Is Seidl's plan optimal for four electrons with a softened Coulomb repulsion?

On a continuous line, the unit cells from x = 0 to 10 have constant densities ρ = A 0.2, B 0.5, C 0.6, D 0.5, E 0.3, F 0.1, G 0.2, H 0.5, J 0.6, K 0.5. Pairs at distance d repel with w = 1/√(d² + 2.25). V is the least mean repulsion of any plan, a joint distribution of the 4 positions with density ρ.

Bounds on V are rounded outwards (lower ones down, upper ones up), and percentages come from the printed numbers. Numbers after “at least” are rounded down, and those after “within” up, as is the constant κ.

With ∫xρ = 20.9 and ∫x²ρ ≈ 145.53, the mean d² of a pair is at most (2/3)(145.53 − 436.81/4) ≈ 24.2, which would need a fixed centre of mass. As w is falling and convex in d², V ≥ 1.166.

The running totals of ρ are 0.2, 0.7, 1.3, 1.8, 2.1, 2.2, 2.4, 2.9, 3.5, 4. Seidl's plan puts particles where they reach t, t + 1, t + 2 and t + 3, for t uniform in (0, 1), moving linearly through
t | positions | repulsion, at the unrounded positions
0 | 0, 2.5, 4.67, 8.17 | 1.480
0.1 | 0.5, 2.67, 5, 8.33 | 1.520
0.2 | 1, 2.83, 6, 8.5 | 1.543
0.3 | 1.2, 3, 6.5, 8.67 | 1.552
0.4 | 1.4, 3.2, 7, 8.83 | 1.570
0.5 | 1.6, 3.4, 7.2, 9 | 1.576
0.7 | 2, 3.8, 7.6, 9.4 | 1.576
0.8 | 2.17, 4, 7.8, 9.6 | 1.570
0.9 | 2.33, 4.33, 8, 9.8 | 1.558
1 | 2.5, 4.67, 8.17, 10 | 1.546
Integrating over t gives V ≤ 1.55449. The plan would be optimal if w were convex in d, but w is concave below d ≈ 1.06. The tangent at d = 1.91 stays under w down to 0, and using it on that stretch makes w convex and gives V ≥ 1.55408. The two differ because neighbours come within 1.80.

A plan on cell centres becomes a continuous one, with the same distances, when all particles slide together across their cells. This one gives V ≤ 1.591:
probability | cells | d | repulsion, rounded
0.1 | ACEJ | 2, 4, 8, 2, 6, 4 | 0.4000 + 0.2341 + 0.1229 + 0.4000 + 0.1617 + 0.2341 = 1.5528
0.1 | ACFJ | 2, 5, 8, 3, 6, 3 | 0.4000 + 0.1916 + 0.1229 + 0.2981 + 0.1617 + 0.2981 = 1.4724
0.1 | BDGJ | 2, 5, 7, 3, 5, 2 | 0.4000 + 0.1916 + 0.1397 + 0.2981 + 0.1916 + 0.4000 = 1.6210
0.4 | BDHK | 2, 6, 8, 4, 6, 2 | 0.4000 + 0.1617 + 0.1229 + 0.2341 + 0.1617 + 0.4000 = 1.4804
0.1 | CCGJ | 0, 4, 6, 4, 6, 2 | 0.6667 + 0.2341 + 0.1617 + 0.2341 + 0.1617 + 0.4000 = 1.8583
0.1 | CEHK | 2, 5, 7, 3, 5, 2 | 0.4000 + 0.1916 + 0.1397 + 0.2981 + 0.1916 + 0.4000 = 1.6210
0.1 | CEJJ | 2, 6, 6, 4, 4, 0 | 0.4000 + 0.1617 + 0.1617 + 0.2341 + 0.2341 + 0.6667 = 1.8583

For a lower bound, take any plan and round each coordinate up or down at random, independently and without bias, to a mesh of spacing h. That adds a variance of h²/6 on average, so if w″ ≤ κ the repulsion rises by at most κh²/6 for each pair, or κh² in all. Here w″ peaks at d² = 3.375, and κ = 0.06 suffices. Whatever the plan, each cell's weight goes equally to its ends, giving node occupations m. So for any potential u on the nodes, the rounded plan costs at least the mesh bound, Σmu + min(repulsion − Σu), minimized over all their configurations. For h = 1, with an optimal u rounded:
x = 0, 1, 2, 3, 4, 5, 6, 7, 8, 9, 10: m = 0.1, 0.35, 0.55, 0.55, 0.4, 0.2, 0.15, 0.35, 0.55, 0.55, 0.25; u = 0, 0.161, 0.363, 0.392, 0.332, 0.324, 0.281, 0.289, 0.35, 0.201, 0
Rounded down, Σmu is 1.1155 and the minimum is 0.4353, with particles at 2, 4, 8 and 10.

Finer meshes, with upper bounds from sliding plans across cells of side h (the best of which stands for V in gap/V), give
h | nodes | mesh bound | κh², rounded up | V ≥ | V ≤ | gap/V | time
1 | 11 | 1.550 | 0.060 | 1.490 | 1.591 | 6.5% | 0.02 s
1/2 | 21 | 1.5555 | 0.0150 | 1.5405 | 1.5638 | 1.5% | 0.03 s
1/4 | 41 | 1.5547 | 0.0038 | 1.5509 | 1.5566 | 0.37% | 0.1 s
1/8 | 81 | 1.55457 | 0.00094 | 1.55363 | 1.55506 | 0.092% | 0.9 s
1/16 | 161 | 1.55450 | 0.00024 | 1.55426 | 1.55462 | 0.023% | 14 s

The best of these bounds are 1.55426 ≤ V ≤ 1.55449, so Seidl's plan is within 0.015%, but not proved optimal. Changing the range in w = 1/√(d² + s), and taking the better of the mesh h = 1/8 and the bounds from Seidl's plan:
s | V ≥ | V ≤ | Seidl's plan | which is
0.25 | 1.7739 | 1.7740 | 1.7740 | optimal, as the tangent at d = 0.64 leaves w unchanged at all its distances
1 | 1.6767 | 1.6768 | 1.6768 | optimal, as the tangent at d = 1.28 leaves w unchanged at all its distances
6.25 | 1.31554 | 1.31599 | 1.31747 | too high by at least 0.11%
20.25 | 0.97081 | 0.97093 | 0.97719 | too high by at least 0.64%